Casimir bounds for Ni₁₀ as a ring of 10 with second-neighbour bonds

All 10 sites are Ni²⁺ (s = 1). H = Σ J Sᵢ·Sⱼ over 20 bonds (model values, cm⁻¹):
J = 20 on 1–3, 1–9, 2–4, 2–10, 3–5, 4–6, 5–7, 6–8, 7–9, 8–10
J = −4 on 1–2, 1–10, 2–3, 3–4, 4–5, 5–6, 6–7, 7–8, 8–9, 9–10
Bound E₀, the lowest of its 59,049 energies, by splitting H into solvable pieces.

Bounds are rounded outwards (lower ones down, upper ones up). Gaps, the slack and its shares come from the printed numbers.

If H is a sum of pieces, E₀ is at least the sum of their lowest eigenvalues. S(A) sums the spins on the sites A, so S(A)² = Σ s(s+1) + 2Σ Sᵢ·Sⱼ. Two such spins of sizes a and b, coupled to c (written a ⊗ b → c), have S(A)·S(B) = [c(c+1) − a(a+1) − b(b+1)]/2. Images are under the 20 symmetries generated by (2 10)(3 9)(4 8)(5 7) and (1 2 3 4 5 6 7 8 9 10).

Minimizing each bond, E₀ ≥ −10×4×1×1 − 10×20×1×(1 + 1) = −440. That would need S₁·S(3,9) = −2×2 = −4, below its minimum −3.

A star is a site with some of its neighbours. A linear program shares the couplings among stars:
  10 S₁·S(3,9) ≥ −10×1×(2 + 1) = −30 [10 images]
  −4 S₁·S₂ ≥ −4×1×1 = −4; likewise S₁·S₁₀, S₂·S₃, S₃·S₄, S₄·S₅, S₅·S₆, S₆·S₇, S₇·S₈, S₈·S₉ and S₉·S₁₀
Pairs in several pieces get their full J: 2×10 = 20 on 1–3 (and pairs equivalent by symmetry). So E₀ ≥ −10×30 − 10×4 = −340. Triangles such as S(1,2,3)² gain nothing. Bicliques such as S(1,2)·S(3,10) gain nothing.

S(A)², S(B)² and S(A)·S(B) commute, so mixed pieces are solvable too, bonded or not:
  −2 S₁·S(2,10) + S(2,10)² is least at 1 ⊗ 1 → 2: −2×1 + 2 = 0 [10 images]
  8 S₁·S(3,9) + 2 S(3,9)² is least at 1 ⊗ 2 → 1: 8×(−3) + 2×6 = −12 [10 images]
  −2 S₁·S(5,7) + S(5,7)² is least at 1 ⊗ 1 → 2: −2×1 + 2 = 0 [10 images]
Pairs in several pieces get their full J: −2×2 = −4 on 1–2; 2×8 + 2×2 = 20 on 1–3; 4 − 2×2 = 0 on 1–5 (and pairs equivalent by symmetry). Subtract the squares' s(s+1) terms, 80×2 = 160. So E₀ ≥ −10×12 − 160 = −280.

Any state's mean energy bounds E₀ from above. A collinear state with 2, 3, 6, 7 down frustrates 1–2, 1–9, 3–4, 5–6, 7–8, 8–10 and gives −8×20 − 6×4 + 4×4 + 2×20 = −128. In a coupled state Sᵢ acts as gᵢS(A) (projection theorem), with g = 1 at first. Joining A to B adds the energy K times the product S(A)·S(B), where K = Σ J gᵢgⱼ over the bonds between them:
  Align S(1,7) to 2: g = 1/2.
  Align S(2,6) to 2: g = 1/2.
  S(2,6) with S₄, 2 ⊗ 1 → 1: product (2 − 6 − 2)/2 = −3, K = 2×20×(1/2) = 20, energy −60; g scales by (6 − 3)/2 = 3/2 and −1/2.
  S(2,4,6) with S₈, 1 ⊗ 1 → 1: product (2 − 2 − 2)/2 = −1, K = 20×(3/4) = 15, energy −15; g scales by 1/2 and 1/2.
  S₃ with S₅, 1 ⊗ 1 → 1: product (2 − 2 − 2)/2 = −1, K = 20, energy −20; g scales by 1/2 and 1/2.
  S(2,4,6,8) with S₁₀, 1 ⊗ 1 → 0: product (0 − 2 − 2)/2 = −2, K = 20×(3/8) + 20×(1/2) = 17.5, energy −35.
  S(3,5) with S₉, 1 ⊗ 1 → 2: product (6 − 2 − 2)/2 = 1, K = 0, energy 0; g scales by 1/2 and 1/2.
  S(1,7) with S(3,5,9), 2 ⊗ 2 → 0: product (0 − 6 − 6)/2 = −6, K = 2×20×(1/4)×(1/2) + 2×20×(1/2)×(1/2) = 15, energy −90.
So E₀ ≤ −60 − 15 − 20 − 35 − 90 = −220, with S = 0.

method | certified E₀ | relative gap to −263.07
20 bonds | ≥ −440.00 | 67%
+ 110 stars | ≥ −340.00 | 29%
+ 10 triangles | ≥ −340.00 | 29%
+ 10 bicliques | ≥ −340.00 | 29%
30 pieces as above | ≥ −280.00 | 6.4%
SDP, ⟨O†O⟩ ≥ 0 for O linear in the spins (5 moments, <0.1 s) | ≥ −348.33 | 32%
SDP, O quadratic (76 moments, <0.1 s) | ≥ −265.94 | 1.1%
collinear | ≤ −128.00 | 51%
coupled | ≤ −220.00 | 16%
matrix-product state (51 multiplets kept, S = 0, 0.5 s) | ≤ −263.07 | 0

Uncertified ⟨Sᵢ·Sⱼ⟩, averaged over images, in the matrix-product state (coupled state in brackets): 0.088 (0.000) on 1–2, −1.298 (−1.100) on 1–3. The last split's slack, −263.07 + 280 = 16.93, divides among its pieces by how far their means in that state (from unrounded correlations) exceed their minima:
piece | mean | minimum | share with images
−2 S₁·S(2,10) + S(2,10)² | 1.054 | 0 | 62%
8 S₁·S(3,9) + 2 S(3,9)² | −11.54 | −12 | 27%
−2 S₁·S(5,7) + S(5,7)² | 0.18 | 0 | 11%